Electrons at fillings 1/6, 1/3 and 1/2 of the lowest Landau level, with Yukawa repulsion

Spin-polarized electrons on the infinite plane are confined to the lowest Landau level, with ν particles per flux quantum. Lengths are in magnetic lengths ℓ, and energies in e²/ℓ. The pair potential is v(r) = exp(−0.3r)/r, with transform v̂(k) = 2π/√(k² + 0.09). We bound ε, the least interaction energy per particle less the uniform mean field, in this projected model.

Bounds are rounded outwards: lower ones and their terms down, and upper ones (the trial states' energies) up. Gaps and percentages come from the printed numbers.

The guiding centres Rⱼ have a structure factor s = ⟨|Σⱼ exp(ik·Rⱼ)|²⟩/N ≥ 0, averaged over angles and without the mean density's peak. Write x = k² and [f] = ∫s f exp(−x/2) dx. A particle has on average aₘ = 2ν − 2(−1)ᵐ + [Lₘ] ≥ 0 partners of relative angular momentum m, with Laguerre's Lₘ(x). The statistics make aₘ = 0 for even m. With U = v̂/(4π), ε = ε₀ + [U]/2, where ε₀ = −½∫U exp(−x/2) dx = −0.50092, rounded down. Since s ≥ 0, any W ≤ U has [W] ≤ [U]. A certificate is a W whose moment the constraints bound from below. Interval arithmetic proves each inequality for all x > 0.

Those are the pair constraints. For three-fermion operators O, ⟨O†O + OO†⟩ ≥ 0 gives matrix conditions on the same unknowns. T2 is for a pair with odd m and a hole with angular momentum j about it, up to some m + j. Its diagonal is aₘ/4 + [ψ] ≥ 1, where ψ = 2(i!/(i + l)!) xˡ Lᵢ⁽ˡ⁾(x)² exp(−x/2), i = min(m, j) and l = |m − j|. T1 is for three particles, up to some total angular momentum, and starts with 3a₁ + a₃ ≥ 16 − 16/(3ν).

ν = 1/6. Use T2 for m = 3 and j = 5, with ψ = (1/10)x²(10 − 10x + (5/2)x² − (1/6)x³)² exp(−x/2).
W = 0.482L₀ + 0.106L₁ + 0.031L₂ + 0.00875L₃ + 0.003ψ = 0.62775 − 0.19425x + 0.05725x²/2 − 0.00875x³/6 + 0.003ψ ≤ U

x | 0.5 | 1 | 1.6 | 4 | 7.3 | 10 | 14.2
U | 0.6509 | 0.4789 | 0.3846 | 0.2472 | 0.1839 | 0.1574 | 0.1323
W | 0.5394 | 0.4617 | 0.3843 | 0.2157 | 0.1799 | 0.0984 | 0.0172

So [W] = 0.7995 − 1.2555ν + 0.106a₁ + 0.008a₃ + 0.003(a₃/4 + [ψ] − 1), and ε ≥ −0.50092 + 0.29512 = −0.20580.

ν = 1/3. Use T2 for m = 1 and j = 2, with ψ = x(2 − x)² exp(−x/2). The optimum with pair constraints alone violates it, with a₁/4 + [ψ] = 0.851.
W = 0.438L₀ + 0.0785L₁ + 0.015L₂ + 0.002L₃ + 0.01ψ = 0.5335 − 0.1145x + 0.021x²/2 − 0.002x³/6 + 0.01ψ ≤ U

x | 0.5 | 1 | 2.4 | 4 | 5.8 | 12.6
U | 0.6509 | 0.4789 | 0.3169 | 0.2472 | 0.2060 | 0.1404
W | 0.4876 | 0.4352 | 0.3157 | 0.2438 | 0.2037 | 0.1170

So [W] = 0.755 − 1.067ν + 0.076a₁ + 0.002a₃ + 0.01(a₁/4 + [ψ] − 1), and ε ≥ −0.50092 + 0.19966 = −0.30126.

ν = 1/2. Use T2 for m = 1 and j = 4, with ψ = (1/12)x³(4 − x)² exp(−x/2). The optimum with pair constraints alone violates it, with a₁/4 + [ψ] = 0.565.
W = 0.414L₀ + 0.08025L₁ + 0.012L₂ + 0.025L₃ + 0.021ψ = 17/32 − 0.17925x + 0.087x²/2 − 0.025x³/6 + 0.021ψ ≤ U

x | 0.5 | 1 | 2 | 2.9 | 4 | 5.4 | 7 | 10
U | 0.6509 | 0.4789 | 0.3459 | 0.2892 | 0.2472 | 0.2134 | 0.1878 | 0.1574
W | 0.4541 | 0.4009 | 0.3340 | 0.2878 | 0.2436 | 0.2120 | 0.1420 | −0.6534

So [W] ≥ 0.26458 + 0.021(a₁/4 + [ψ] − 1) + 0.025(3a₁ + a₃ − 16/3), and ε ≥ −0.50092 + 0.13229 = −0.36863.

Upper bounds come from Hartree–Fock states. Uniform occupation gives νε₀, and each density wave adds its direct energy less its exchange. Laughlin's 1/p state has aₘ = 0 for m < p, so its energy is at most the largest that the constraints then allow. Each crystal starts as named and is iterated towards self-consistency, which changes its pattern where marked.

State | ν = 1/6 | ν = 1/3 | ν = 1/2
uniform occupation | −0.0834 | −0.1669 | −0.2504
stripes | −0.1611 (period 5.2) | −0.2514 (period 4.2) | −0.3187 (period 4)
triangular Wigner crystal | −0.1858 | −0.2718 | −0.3257
triangular crystal of 2-particle bubbles | −0.1758 (relaxed to a honeycomb) | −0.2382 | −0.3181
Laughlin fluid | −0.0856 (1/5 with quasiholes) | −0.2189 (1/3) | –
domains of Laughlin's 1/3 and 2/3 | – | – | −0.2203

Optimized lower bounds follow, first from the pair constraints up to a given m, and last with one group of them left out.

Constraints | ν = 1/6 | ν = 1/3 | ν = 1/2 | Time
s ≥ 0 alone | −0.5010 | −0.5010 | −0.5010 | –
m ≤ 1 | −0.2369 | −0.3113 | −0.3774 | 0.02 s
m ≤ 3 | −0.2053 | −0.3018 | −0.3774 | 0.03 s
m ≤ 5 | −0.1965 | −0.3018 | −0.3774 | 0.03 s
m ≤ 7 | −0.1940 | −0.3018 | −0.3735 | 0.04 s
m ≤ 11 | −0.1935 | −0.3010 | −0.3733 | 0.06 s
m ≤ 15 | −0.1935 | −0.3006 | −0.3733 | 0.07 s
m ≤ 19 | −0.1934 | −0.3006 | −0.3733 | 0.08 s
pairs and T1 to 15 | −0.1934 | −0.3006 | −0.3586 | 0.1 s
pairs and T2 to 4 | −0.1934 | −0.2995 | −0.3720 | 0.1 s
pairs and T2 to 10 | −0.1933 | −0.2951 | −0.3545 | 0.4 s
pairs and T1 to 15 and T2 to 16 | −0.1931 | −0.2938 | −0.3534 | 1 s
m ≤ 19 without the statistics' zeros | −0.1935 | −0.3015 | −0.3768 | –
m ≤ 19 without aₘ ≥ 0 | −0.2884 | −0.3309 | −0.3734 | –

With gaps relative to the best trial state's gain over uniform occupation:
At ν = 1/6, −0.1931 ≤ ε ≤ −0.1858 (7.1%); T1 and T2 close 3.9% of the gap that pairs leave.
At ν = 1/3, −0.2938 ≤ ε ≤ −0.2718 (21%); T1 and T2 close 24% of the gap that pairs leave.
At ν = 1/2, −0.3534 ≤ ε ≤ −0.3257 (37%); T1 and T2 close 42% of the gap that pairs leave.

The first amplitudes at the relaxations' optima are uncertified, and 0 means under 0.0005.

m | 1 | 3 | 5 | 7
pseudopotential Vₘ | 0.234 | 0.0978 | 0.0575 | 0.0385
ν = 1/6: aₘ with pair constraints | 0 | 0 | 0 | 0
with T1 and T2 | 0 | 0 | 0 | 0
in the best trial state | 0.002 | 0.05 | 0.29 | 0.81
ν = 1/3: aₘ with pair constraints | 0 | 0.38 | 4.95 | 0.90
with T1 and T2 | 0 | 1.49 | 2.33 | 1.26
in the best trial state | 0.28 | 1.40 | 2.08 | 1.52
ν = 1/2: aₘ with pair constraints | 0.17 | 4.64 | 1.58 | 0
with T1 and T2 | 0.71 | 3.20 | 2.04 | 1.27
in the best trial state | 1.17 | 2.58 | 1.99 | 1.50